Seven quantum particles joined as a network of 12 bonds: bounds from springs

Seven distinguishable particles of mass 1 move in the three-dimensional continuum at zero total momentum. They are bonded along 12, 14, 16, 17, 23, 25, 26, 27, 34, 35, 46, 56, and H = Σpᵢ²/2mᵢ + Σ_bonds v(r), with ħ = 1. Bound the ground-state energy E for v = ln r and v = r.

Bounds are rounded outwards (lower ones down, upper ones up), and the constants in their formulas in the safe direction. Percentages come from the printed numbers.

If the kinetic energy is at least Σap², with each p conjugate to its bond, then E is at least the sum of the lowest levels e(a) of ap² + v. The naive split divides each particle's 1/2m equally among its bonds. Any springs kr²/2 on the bonds give a split that wastes nothing: if their ground state has ⟨r²⟩ = (3/2)D on a bond, then a = kD²/2 and p = Σₗ⟨rₗ·r⟩pₗ/⟨r²⟩ (optimized Hall–Post). In the tables D, a and e are rounded down in turn, and sums count each bond of a row. For k = 1 the normal modes' z = ω² solve (z² − 8z + 14)(z⁴ − 16z³ + 90z² − 208z + 163) = 0, and are 1.67, 2.59, 3.26, 4.74, 5.41, 6.33, so Σω = ΣD ≈ 11.7.
bonds | naive a | D | a
12 | 1/8 + 1/10 = 9/40 | 0.884186 | 0.390892
14 | 1/8 + 1/6 = 7/24 | 0.989829 | 0.489880
16 | 1/8 + 1/8 = 1/4 | 0.921186 | 0.424291
17 | 1/8 + 1/4 = 3/8 | 1.067604 | 0.569889
23 | 1/10 + 1/6 = 4/15 | 0.956145 | 0.457106
25 | 1/10 + 1/6 = 4/15 | 0.939504 | 0.441333
26 | 1/10 + 1/8 = 9/40 | 0.882248 | 0.389180
27 | 1/10 + 1/4 = 7/20 | 1.049311 | 0.550526
34 | 1/6 + 1/6 = 1/3 | 1.048898 | 0.550093
35 | 1/6 + 1/6 = 1/3 | 1.022825 | 0.523085
46 | 1/6 + 1/8 = 7/24 | 0.977905 | 0.478149
56 | 1/6 + 1/8 = 7/24 | 0.985248 | 0.485356

For v = ln r, scaling gives e(a) ≥ 1.04433 + (ln a)/2. The best springs obey k ∝ 1/D, solved by iteration (0.06 s) and rounded.
bond | naive e | e at k = 1 | tuned k | D | a | e
12 | 0.2985 | 0.5746 | 0.99 | 0.92257 | 0.42131 | 0.6121
14 | 0.4282 | 0.6875 | 0.86 | 1.06179 | 0.48478 | 0.6822
16 | 0.3511 | 0.6156 | 0.95 | 0.95878 | 0.43664 | 0.6300
17 | 0.5539 | 0.7631 | 0.76 | 1.19577 | 0.54334 | 0.7393
23 | 0.3834 | 0.6529 | 0.89 | 1.02238 | 0.46514 | 0.6616
25 | 0.3834 | 0.6353 | 0.92 | 0.99067 | 0.45145 | 0.6466
26 | 0.2985 | 0.5724 | 1 | 0.91025 | 0.41427 | 0.6037
27 | 0.5194 | 0.7458 | 0.78 | 1.16873 | 0.53271 | 0.7294
34 | 0.4950 | 0.7454 | 0.79 | 1.15465 | 0.52662 | 0.7236
35 | 0.4950 | 0.7203 | 0.82 | 1.11196 | 0.50694 | 0.7046
46 | 0.4282 | 0.6754 | 0.87 | 1.04559 | 0.47556 | 0.6726
56 | 0.4282 | 0.6828 | 0.87 | 1.04531 | 0.47531 | 0.6724
Summing over bonds gives E ≥ 5.0628 (naive), 8.0711 (k = 1) and 8.0781 (tuned k). Parabolas α + 0.535 kr²/2 that touch v lie above it, so envelope theory gives Σα + (3/2)Σω ≤ −1.4232 + 16.3987 × √0.535, and E ≤ 10.5715. A Gaussian with variances sD has ⟨H⟩ ≤ 4.0997/s + 6 ln s + 4.6427, so E ≤ 8.3577 at s = 0.683. Write it as exp(−ρ²/4s). Any function of this hyperradius ρ sees at most −0.91105∇² + 12 ln ρ − 12.360 in 18 dimensions, the operator that reproduces those terms, so E ≤ 8.3024.
Thus 8.0781 ≤ E ≤ 8.3024. Relative to ⟨T⟩ = 6, the three splits fall short by 54%, 3.9% and 3.7%, and the envelope misses by 38%. Tuning the springs closes 3% of the gap left at k = 1.

For v = r, scaling gives e(a) ≥ 2.3381 a^(1/3). The best springs obey k ∝ 1/√D, solved by iteration (0.06 s) and rounded.
bond | naive e | e at k = 1 | tuned k | D | a | e
12 | 1.422 | 1.70955 | 1 | 0.900054 | 0.405048 | 1.72994
14 | 1.550 | 1.84314 | 0.94 | 1.019573 | 0.488578 | 1.84151
16 | 1.472 | 1.75691 | 0.98 | 0.936780 | 0.430002 | 1.76476
17 | 1.686 | 1.93847 | 0.89 | 1.120037 | 0.558244 | 1.92517
23 | 1.504 | 1.80108 | 0.95 | 0.984550 | 0.460435 | 1.80545
25 | 1.504 | 1.78013 | 0.96 | 0.962306 | 0.444495 | 1.78437
26 | 1.422 | 1.70705 | 1 | 0.894548 | 0.400108 | 1.72288
27 | 1.647 | 1.91626 | 0.9 | 1.098238 | 0.542757 | 1.90720
34 | 1.621 | 1.91576 | 0.9 | 1.094459 | 0.539028 | 1.90283
35 | 1.621 | 1.88388 | 0.92 | 1.060521 | 0.517364 | 1.87698
46 | 1.550 | 1.82831 | 0.94 | 1.006893 | 0.476501 | 1.82621
56 | 1.550 | 1.83745 | 0.94 | 1.011589 | 0.480956 | 1.83188
Summing over bonds gives E ≥ 18.549 (naive), 21.91799 (k = 1) and 21.91918 (tuned k). Parabolas α + 0.823 kr²/2 that touch v lie above it, so envelope theory gives Σα + (3/2)Σω ≤ 7.740 + 17.061 × √0.823, and E ≤ 23.218. A Gaussian with variances sD has ⟨H⟩ ≤ 4.2651/s + 19.209 √s, so E ≤ 21.983 at s = 0.582. Functions of its hyperradius see at most −0.94780∇² + 4.5909 ρ in 18 dimensions, so E ≤ 21.969.
Thus 21.91918 ≤ E ≤ 21.969. Relative to the best upper bound, the three splits fall short by 16%, 0.23% and 0.23%, and the envelope misses by 5.7%. Tuning the springs closes 2% of the gap left at k = 1.